Onsager's bound for 48 ions in a round harmonic trap

48 classical point ions move in three dimensions: 40 of kind A (charge q = 2, stiffness s = 1) and 8 of kind B (charge q = 1, stiffness s = 2). A pair at distance r has the energy qq′/r, and the trap gives each particle qsρ²/2, where ρ is its distance from the centre. A charge 4 of the same sign is fixed at the centre. Enclose the lowest energy E₀.

Bounds are rounded outwards (lower ones down, upper ones up). Percentage gaps come from the printed bounds.

Onsager's idea is to smear each charge over a ball of radius a. By Newton's theorem that can only lower the repulsions, and it adds the self-energy 3q²/(5a). The result is a charged fluid, whose energy is convex in its density, so it can't lie below the fluid's equilibrium.

The fluid. A layer that encloses the charge y balances at ρ³ = y/s, and adds (3/2)(sy²)^(1/3) per unit charge, whose integral is 0.9(sy⁵)^(1/3). Stiffer kinds lie inside, with empty gaps between them.
kind | y | ρ | energy
B | 4 to 12 | 1.26 to 1.817 | 59.892
A | 12 to 92 | 2.289 to 4.514 | 1630.808
The total is 1690.700.

Smearing also raises a particle's trap energy by (3/10)qsa². The two costs are least at a³ = q/s, when the ball has the fluid's density, and then total 0.9q²/a. The table uses the unrounded a.
kind | a | cost each | cost in all
A | 1.2599 | 2.85732 | 114.293
B | 0.7937 | 1.13393 | 9.071
Subtracting 123.364 gives E₀ ≥ 1567.33.

The best of 300 numerical descents gives 1567.33 ≤ E₀ ≤ 1571.36. Its particles lie at these ρ:
kind | fluid | crystal | 2a | median distance to the nearest particle of any kind
A | 2.29–4.51 | 40 at 3.48–3.60 | 2.52 | 1.99
B | 1.26–1.82 | 8 at 1.48 | 1.59 | 1.73

Overlapping balls account for 13.9% of the gap (uncertified, from unrounded values): 114 AA pairs within 2.52, the closest at 1.93. The rest is the smeared crystal's energy above the fluid's. Relative to the correlation energy, 119.3, by which the crystal undercuts the 1690.700 of the fluid, the gap is 3.4%. Other shapes, each at its best size, do no better:
smearing | lower bound | gap
hollow spheres | 1561.1 | 8.6%
Gaussian clouds | 1563.15 | 6.9%
balls of one radius, 1.205 | 1565.23 | 5.1%

By the virial theorem the trap holds a third of E₀, so in any ground state its energy is between 522.44 and 523.79.